A quadrilateral in the magnetic field B = 5

The vertices are (0, 0), (3, 1), (1, 3) and (0, 1). Bound the lowest eigenvalue λ₁ of the continuum (−i∇ − A)², with curl A = B and hard walls.

Bounds, including that on |A|, are rounded outwards (lower ones down, upper ones up). Percentages come from the printed bounds.

The flux is 5×4.5/2π = 3.58 quanta. Take A = B(0.1x − 0.5y + 0.6, 0.5x − 0.1y − 0.6).

corner | A/B | squared
(0, 0) | (0.6, −0.6) | 0.72
(3, 1) | (0.4, 0.8) | 0.8
(1, 3) | (−0.8, −0.4) | 0.8
(0, 1) | (0.1, −0.7) | 0.5

So |A| ≤ 0.895B, and by the triangle inequality no √λₙ moves faster than 0.895 per unit of B. If the bound so carried for level n exceeds Ritz value n − 1, Lehmann–Goerisch restores tight lower bounds below n. Each step thus spends at least one level. At B = 0, where Lehmann–Goerisch starts the chain from Liu's bound on a higher level, 4.9154 ≤ λ₁ ≤ 4.9155. Each row carries one bound to the next field, checks it against the Ritz value below it, and encloses λ₁ there.

at the old B | new B | carried bound | Ritz | λ₁
λ₃₃ ≥ 112.3 | 0.05 | (√112.3 − 0.04475)² ≥ 111.3 | λ₃₂ ≤ 108.6 | 4.915 to 4.916
λ₃₂ ≥ 105.6 | 0.1 | (√105.6 − 0.04475)² ≥ 104.6 | λ₃₁ ≤ 102.9 | 4.916 to 4.917
λ₂₇ ≥ 95.11 | 0.15 | (√95.11 − 0.04475)² ≥ 94.23 | λ₂₆ ≤ 91.95 | 4.916 to 4.917
λ₂₆ ≥ 90.28 | 0.2 | (√90.28 − 0.04475)² ≥ 89.43 | λ₂₅ ≤ 87.62 | 4.917 to 4.918
λ₂₅ ≥ 86.61 | 0.35 | (√86.61 − 0.13425)² ≥ 84.12 | λ₂₄ ≤ 82.43 | 4.923 to 4.924
λ₂₄ ≥ 81.83 | 0.55 | (√81.83 − 0.179)² ≥ 78.62 | λ₂₃ ≤ 77.19 | 4.934 to 4.935
λ₂₁ ≥ 74.85 | 0.6 | (√74.85 − 0.04475)² ≥ 74.07 | λ₂₀ ≤ 72.97 | 4.938 to 4.939
λ₂₀ ≥ 72.29 | 0.75 | (√72.29 − 0.13425)² ≥ 70.02 | λ₁₉ ≤ 68.76 | 4.951 to 4.952
λ₁₉ ≥ 68.25 | 0.95 | (√68.25 − 0.179)² ≥ 65.32 | λ₁₈ ≤ 64.55 | 4.973 to 4.974
λ₁₈ ≥ 64.12 | 1.2 | (√64.12 − 0.22375)² ≥ 60.58 | λ₁₇ ≤ 59.71 | 5.007 to 5.008
λ₁₇ ≥ 59.50 | 1.3 | (√59.50 − 0.0895)² ≥ 58.12 | λ₁₆ ≤ 57.69 | 5.023 to 5.024
λ₁₅ ≥ 55.63 | 1.55 | (√55.63 − 0.22375)² ≥ 52.34 | λ₁₄ ≤ 51.63 | 5.068 to 5.069
λ₁₄ ≥ 51.44 | 1.75 | (√51.44 − 0.179)² ≥ 48.90 | λ₁₃ ≤ 48.46 | 5.110 to 5.111
λ₁₃ ≥ 48.33 | 2 | (√48.33 − 0.22375)² ≥ 45.26 | λ₁₂ ≤ 44.76 | 5.169 to 5.170
λ₁₂ ≥ 44.68 | 2.2 | (√44.68 − 0.179)² ≥ 42.31 | λ₁₁ ≤ 41.68 | 5.222 to 5.223
λ₁₁ ≥ 41.57 | 2.35 | (√41.57 − 0.13425)² ≥ 39.85 | λ₁₀ ≤ 39.33 | 5.265 to 5.266
λ₁₀ ≥ 39.28 | 2.8 | (√39.28 − 0.40275)² ≥ 34.39 | λ₉ ≤ 34.14 | 5.409 to 5.410
λ₉ ≥ 34.07 | 3.05 | (√34.07 − 0.22375)² ≥ 31.50 | λ₈ ≤ 31.28 | 5.500 to 5.501
λ₈ ≥ 31.24 | 3.25 | (√31.24 − 0.179)² ≥ 29.27 | λ₇ ≤ 29.13 | 5.578 to 5.579
λ₇ ≥ 29.03 | 3.65 | (√29.03 − 0.358)² ≥ 25.30 | λ₆ ≤ 24.87 | 5.746 to 5.747
λ₆ ≥ 24.85 | 4.15 | (√24.85 − 0.4475)² ≥ 20.58 | λ₅ ≤ 20.26 | 5.982 to 5.983
λ₅ ≥ 20.25 | 4.35 | (√20.25 − 0.179)² ≥ 18.67 | λ₄ ≤ 18.49 | 6.083 to 6.084
λ₄ ≥ 18.46 | 5 | (√18.46 − 0.58175)² ≥ 13.79 | λ₃ ≤ 13.42 | 6.44140 to 6.44144

After 23 steps with 631 quintic functions (6.3 s), 6.44140 ≤ λ₁ ≤ 6.44144, a width of 0.0026% of the magnetic shift, which is about 6.44144 − 4.9154 = 1.52604. Also 9.505 ≤ λ₂ ≤ 9.507 and 13.40 ≤ λ₃ ≤ 13.42. The Landau bound λ₁ ≥ B reaches 78% of λ₁, and the diamagnetic bound, which is the field-free 4.9154, reaches 76%. Uncertified, the field-free state has the position covariance C ≈ [0.150, 0.019; 0.019, 0.135], so its shift B² det C/tr C ≈ 1.74 in the best linear gauge is 1.14 times the true one.